A strict-correlation bound on the ground state of four electrons hopping on 10 sites of a face-centred cubic lattice

A finite lattice model has four spin-polarized electrons, at most one per site. With coordinates in units of 1/√2, the sites are A (1,2,0), B (2,2,1), C (0,1,2), D (2,1,2), E (1,2,2), F (0,3,2), G (0,0,3), H (1,1,3), J (0,2,3), K (2,2,3). The screened pair energy 100 exp(−r/3)/r is rounded to w = 72, 44, 32, 26, 21, 18, 16 at squared distances r² = 1, 2, 3, 4, 5, 6, 7. A trap 4r² around E gives the rounded site energies v = A 8, B 4, C 4, D 4, E 0, F 4, G 12, H 4, J 4, K 4. With n_i counting the particles on site i, the Hamiltonian is Ĥ = T + Σ v_i n_i + W, where W is the total repulsion and T hops with amplitude −t = −10 along the bonds AB, BD, BE, CE, CG, CH, CJ, DE, DH, DK, EF, EH, EJ, EK, FJ, GH, HJ, HK. E₀ is its lowest eigenvalue.

Bounds are rounded outwards (lower ones down, upper ones up). Gaps come from the printed numbers.

The pair energies are
   B  C  D  E  F  G  H  J  K
A 72 32 32 44 32 16 21 21 21
B    32 72 72 32 18 32 26 44
C       44 72 44 72 72 72 32
D          72 26 32 72 32 72
E             72 32 72 72 72
F                21 32 72 32
G                   72 44 26
H                      72 72
J                         44

Upper bounds. Without hopping, the best configuration (list of occupied sites) is AFGK, with repulsion 32 + 16 + 21 + 21 + 32 + 26 = 148 and site energy 28, so E₀ ≤ 176. A trial vector from diagonalizing 210 states gives E₀ ≤ 147.07, with ⟨n⟩ = A 0.89, B 0.13, C 0.08, D 0.28, E 0.08, F 0.81, G 0.89, H 0.10, J 0.15, K 0.60 (rounding makes them total 4.01). Gaps are relative to the 28.93 that hopping gains.

Lower bounds. For any potential u, Ĥ = (T + Σ (v_i + u_i) n_i) + (W − Σ u_i n_i). The first part describes free fermions, and is at least the sum of its lowest filled levels, which are rounded down here. The second is classical, and is at least its minimum over the 210 configurations.
1. Take u = 0. The filled levels sum to −40.36 − 12.00 − 5.73 − 1.17 = −59.26. The classical minimum is 148, at AFGK. So E₀ ≥ 88.74 (gap 202%).
2. Take u = −v, which leaves bare hopping. The filled levels sum to −43.53 − 16.82 − 10.55 − 7.30 = −78.20. The classical minimum is 148 + 28 = 176, at AFGK. So E₀ ≥ 97.80 (gap 170%).
3. Take the mean field of the trial occupations, Σ_{j≠i} w_ij ⟨n_j⟩, rounded and shifted: u = (2, 88, 108, 72, 142, 21, 0, 119, 94, 36). The filled levels sum to 8.74 + 9.73 + 22.23 + 33.84 = 74.54. The classical minimum is 352 − 457 = −105, at BCEH. So E₀ ≥ −30.46 (gap 614%).
4. Maximize over u, which is Kohn–Sham theory with the strictly correlated functional, and round: u = (16, 41, 39, 32, 84, 21, 0, 53, 39, 21). The filled levels sum to 0.00 + 11.35 + 18.73 + 20.43 = 50.51. The classical minimum is 221 − 131 = 90, at ABFH (tied with ADFG, ADGJ, AEGJ, AEGK, AFGK, BCFH and BFGK). So E₀ ≥ 140.51 (gap 23%).

Before u is rounded, mixtures of the free ground states and of the classical minima share one density, A 0.82, B 0.18, C 0.14, D 0.29, E 0.09, F 0.68, G 0.85, H 0.15, J 0.23, K 0.56 (uncertified; rounding makes them total 3.99). The determinant of the filled levels is itself a trial state, with energy at most 151.4. The gap of 6.56 has two sources: the trial vector lies 2.28 above step 4's sum of levels and 4.28 above its classical minimum. Eight of the vector's likeliest configurations are
configuration | repulsion W | Σu | W − Σu above its minimum | probability
AFGK | 32 + 16 + 21 + 21 + 32 + 26 = 148 | 58 | 0 | 0.366
ADFG | 32 + 32 + 16 + 26 + 32 + 21 = 159 | 69 | 0 | 0.182
AGJK | 16 + 21 + 21 + 44 + 26 + 44 = 172 | 76 | 6 | 0.070
BFGK | 32 + 18 + 44 + 21 + 32 + 26 = 173 | 83 | 0 | 0.056
ADGJ | 32 + 16 + 21 + 32 + 32 + 44 = 177 | 87 | 0 | 0.041
AFGH | 32 + 16 + 21 + 21 + 32 + 72 = 194 | 90 | 14 | 0.041
ACFK | 32 + 32 + 21 + 44 + 32 + 32 = 193 | 97 | 6 | 0.032
AEFG | 44 + 32 + 16 + 72 + 32 + 21 = 217 | 121 | 6 | 0.029

Changing the hopping, with u optimized anew and each gap relative to that hopping's gain:
t | E₀ ≥, with u = 0 | E₀ ≥, best u | E₀ ≤ | gap
2 | 148.8 | 174.634 | 174.813 | 15%
5 | 127.0 | 166.59 | 168.33 | 23%
10 | 88.7 | 140.51 | 147.07 | 23%
15 | 49.9 | 107.70 | 118.14 | 18%
50 | −223.2 | −153.59 | −134.09 | 6.3%
200 | −1395.7 | −1319.54 | −1296.71 | 1.6%